⁵⁰V in the f7/2–p3/2 shell model with pairing and quadrupole forces, spin 2

⁵⁰V is modelled as three protons and seven neutrons outside an inert ⁴⁰Ca core, in the finite basis of the orbits 0f7/2 and 1p3/2 at ε = 0 and 2.1 MeV. They interact only through isovector pairing of time-reversed states, with G = 0.4 MeV (so that a J = 0 pair in one orbit gains (j + ½)G), and the force −0.06 MeV·(r₁r₂/b²)² P₂(cos θ₁₂) between distinct nucleons, for oscillator orbitals of length b. Bound E, the lowest of the 1,297 levels with spin I = 2.

Bounds are rounded outwards (lower ones down, upper ones up). Gaps come from the printed numbers.

Diagonal elements of the interaction V, in MeV:
f7/2–f7/2, J = 0…7: −1.89, −0.23, −0.14, −0.01, 0.10, 0.15, 0.10, −0.14
f7/2–p3/2, J = 2…5: −0.17, 0.03, 0.24, −0.30 (T = 0) and −0.18, 0.09, 0.06, 0.14 (T = 1)
p3/2–p3/2, J = 0…3: −1.04, −0.05, 0.15, −0.05
Between J = 0 pairs in f7/2, p3/2, V ≈ [−1.89, −1.44; −1.44, −1.04].

Average over all determinants of protons (f7/2)³, neutrons (f7/2)⁷. Pair counts times means of the unrounded V, isospin 0 then 1, are 11.8125·(−0.0321) + 33.1875·(−0.0158) for f7/2–f7/2. With Σε = 0, this centroid, taken without regard to spin, is −0.90.

H is the sum over 45 pairs of V + (ε₁ + ε₂)/9, whose lowest eigenvalues, with their (J, T), are at least −2.813 (0, 1), −0.331 (1, 0), −0.257 (2, 1) and −0.228 (5, 0). So E ≥ 45·(−2.813) ≥ −126.59. By Yang's bound one pair state holds at most 10·16/(2·24) = 10/3 pairs, so filling the multiplets gives E ≥ 10·(−2.813) + 10·(−0.331) + 25·(−0.257) ≥ −37.87.

Minimizing ⟨H⟩ over two-body density matrices that obey necessary conditions gives a lower bound. Coupled to good angular momentum, the matrix has 30 entries, with ⟨I²⟩ = 6 (which fixes the spin only on average) and ⟨T²⟩ ≥ 6. D, Q and G require ⟨O†O⟩ ≥ 0 for O = aa, a†a† and a†a, and T1 and T2 require ⟨O†O + OO†⟩ ≥ 0 for a†a†a† and a†a†a, in blocks labelled by the rank and isospin of O. Where a row's optimum clearly violates a block not yet imposed, one is named. The last row gives up isospin averaging, to fix exactly Z = 3 valence protons.
conditions | blocks, largest size | E ≥ | gap | violated eigenvalue | time
D | 12, 3 | −69.12 | 2311% | G(1, 0): −3.6 | 20 ms
DQ | 24, 3 | −69.12 | 2311% | G(1, 0): −3.6 | 40 ms
DG | 28, 4 | −10.78 | 249% | T2(5/2, 1/2): −0.26 | 50 ms
DQG | 40, 4 | −10.78 | 249% | T2(5/2, 1/2): −0.26 | 70 ms
+T1 | 58, 12 | −9.07 | 189% | T2(7/2, 1/2): −0.11 | 0.1 s
+T2 | 79, 34 | −7.17 | 122% | – | 0.3 s
+sharp Z | 86, 68 | −6.40 | 94% | – | 2 s
From above, diagonalization (13,272 states, 3 s) gives −3.73. So −6.40 ≤ E ≤ −3.73 MeV, with the lower bound from the +sharp Z row, whose own certificate isn't printed. Gaps to that upper bound are shares of 2.83 MeV, the trial state's gain below the centroid.

In the trial state, the DQG certificate's squares make up its gap of 7.05 MeV (G 81%, D 19%). Of its 16 G blocks, these matter most. Listed, from unrounded values, are the lowest eigenvalue at the DQ optimum, the MeV lost if the block is dropped, its squares' value in the trial state, and the main transitions in its leading square.
block | eigenvalue | loss | value | transitions
(3, 0) | −3.62 | 3.8 | 1.04 | 49% p3/2→f7/2, 21% f7/2→f7/2, 15% p3/2→p3/2
(5, 0) | −1.92 | 3.1 | 1.56 | 53% p3/2→f7/2, 26% f7/2→f7/2, 21% f7/2→p3/2
(4, 0) | −1.92 | 0.83 | 0.55 | 77% p3/2→f7/2, 22% f7/2→f7/2
(7, 0) | −0.96 | 0.67 | 0.59 | 100% f7/2→f7/2
(2, 0) | −1.92 | 0.62 | 0.34 | 72% p3/2→f7/2, 14% f7/2→p3/2, 13% f7/2→f7/2
(2, 1) | −0.36 | 0.30 | 1.04 | 66% p3/2→f7/2, 18% f7/2→f7/2, 14% p3/2→p3/2
(1, 0) | −3.62 | 0.19 | 0.02 | 99% p3/2→p3/2
(1, 1) | −1.14 | 0.11 | 0.44 | 52% f7/2→f7/2, 48% p3/2→p3/2

The orbits' occupations (uncertified), and the number of pairs in the fullest J = 0 isotriplet:
optimum | f7/2 | p3/2 | pairs
DQ | 6.38 | 3.62 | 27.14
DQG | 7.94 | 2.06 | 3.39
+T1 | 8.71 | 1.29 | 3.33
+T2 | 9.04 | 0.96 | 2.96
diagonalization | 9.43 | 0.57 | 2.08

With ⟨H⟩ ≤ −3.73 added, the last rung proves that the lowest state has, on average, 6.84 to 10.00 nucleons in f7/2 and 0.00 to 3.16 in p3/2.